Band bottom of a hexagonal array of quantum dots with space group P6₃mc

A particle in the infinite continuum has H = −∇²/(4π²) + V. The cell is spanned by two unit vectors 120° apart and a perpendicular one of length 1. With centres in fractional coordinates, V = −8 in balls of radius 0.14 centred at (0.2, 0.4, 0.8), (0.2, 0.8, 0.8), (0.4, 0.2, 0.3), (0.6, 0.8, 0.8), (0.8, 0.2, 0.3) and (0.8, 0.6, 0.3); V = −15 in balls of radius 0.09 centred at (1/3, 2/3, 1/2) and (2/3, 1/3, 0); and V = 0 elsewhere. Bound its least energy E₀.

Bounds are rounded outwards (lower ones down, upper ones up), and each term in a sum's upper bound is rounded up. Percentage widths come from the printed numbers.

The balls fill f = 6×(4π/3)×0.14³/(√3/2) ≈ 0.07963 and 2×(4π/3)×0.09³/(√3/2) ≈ 0.007052 of the cell. So ⟨V⟩ ≈ −0.743, its variance is σ² ≈ 6.131, and −15 ≤ E₀ ≤ −0.74. Wave vectors are listed in the reciprocal basis, so exp(2πi G·r) is periodic for integers G = (h, j, l), and |G|² = (4/3)[h² + hj + j² + 0.75l²]. The ground state is periodic, and every wave but the constant has kinetic energy t = |G|² ≥ 1. Temple's bound fails, since 1 − 15 doesn't exceed ⟨V⟩. Capping all those t at 1 lowers H to 1 + V minus the projector on the constant. So E is a lower bound if 1 + V − E is positive, with harmonic mean at least 1. At E = −14.01 that mean is 1/(0.07963/7.01 + 0.007052/0.01 + 0.913318/15.01) ≈ 1.286.

The Fourier coefficients are V(G) = Σ V f F S, where F = 3(sin x − x cos x)/x³ at x = 2π|G| × radius, and S is the mean of exp(−2πi G·r) over the centres. Let w sum |V(G)|² over a set of equivalent G, so that by Parseval the w total σ². Among the first shells, it vanishes for (0, 0, 1) and (1, 1, 1). Off the constant, H ≥ t − 15, so by the Schur complement any E below −14 with Σ w/(t − 15 − E) ≤ ⟨V⟩ − E is a lower bound. Try E = −14.01, with F and w calculated from unrounded values:

G | count | t | x | F | S | w | w/(t − 0.99) ≤
(1, 0, 0) | 6 | 4/3 | 1.02, 0.65 | 0.901, 0.958 | −0.064, −0.5 | 0.0456 | 0.133
(1, 0, 1) | 12 | 7/3 | 1.34, 0.86 | 0.831, 0.927 | 0.417 − 0.135i, 0.866i | 0.5856 | 0.436
(1, 1, 0) | 6 | 4 | 1.76, 1.13 | 0.723, 0.878 | −0.206, 1 | 2.42×10⁻⁵ | 0.001
(0, 0, 2) | 2 | 4 | 1.76, 1.13 | 0.723, 0.878 | −0.809 + 0.588i, 1 | 0.303 | 0.101
(2, 0, 0) | 6 | 16/3 | 2.03, 1.31 | 0.644, 0.840 | −0.436, −0.5 | 0.299 | 0.069
(1, 0, 2) | 12 | 16/3 | 2.03, 1.31 | 0.644, 0.840 | 0.052 − 0.037i, −0.5 | 0.00933 | 0.003

The remaining 4.888, or 80% of σ², has t ≥ 19/3 and adds at most 0.915. The total, 1.658, is under ⟨V⟩ − E ≥ 13.267, so E₀ ≥ −14.01, the same as −14.01.

Now keep all waves below t = Λ, and write [g] for a function's matrix in them. Schur's bound subtracts ([V²] − [V]²)/(Λ − 15 − E) from [V]. Capping the kinetic energy at Λ replaces [V] by [1/(Λ + V − E)]⁻¹ − Λ + E, since a positive g is at least [1/g]⁻¹. Either way, E is a lower bound if t plus that matrix has no eigenvalue below E.

waves | Λ | Ritz (upper) | Schur | capped | width/(⟨V⟩ − E₀) | time
1 | 1 | −0.74 | −14.45 | −14.01 | 703% | 6 ms
21 | 4 | −1.05 | −12.27 | −11.18 | 537% | 10 ms
59 | 19/3 | −1.29 | −11.47 | −9.24 | 421% | 25 ms
145 | 12 | −2.01 | −8.55 | −5.86 | 204% | 0.1 s
405 | 25 | −2.49 | −4.40 | −3.39 | 48% | 0.8 s
1057 | 44 | −2.63 | −3.04 | −2.92 | 15% | 17 s

So −2.92 ≤ E₀ ≤ −2.63. The table's percentages take ⟨V⟩ − E₀ as 1.887. From 145 waves on, the width falls about as Λ^−2.0. The Ritz state has kinetic energy 3.3, and 32% and 22% of its weight in the two sets of balls, which fill 8.0% and 0.71%.

Second-order perturbation theory has Σw/t ≈ 0.034 + 0.251 + 6×10⁻⁶ + 0.076 + 0.056 + 0.002, plus at most 0.772. Its energy, in [−1.94, −1.16], is provably too high.

At other strengths:

V scaled by | ⟨V⟩ | capped, one wave | E₀ from 405 waves
−1 | 0.74 | 0.07 | [0.338, 0.361]
0.25 | −0.19 | −2.76 | [−0.254, −0.246]
1 | −0.74 | −14.01 | [−3.39, −2.49]
4 | −2.97 | −59.01 | [−45, −27]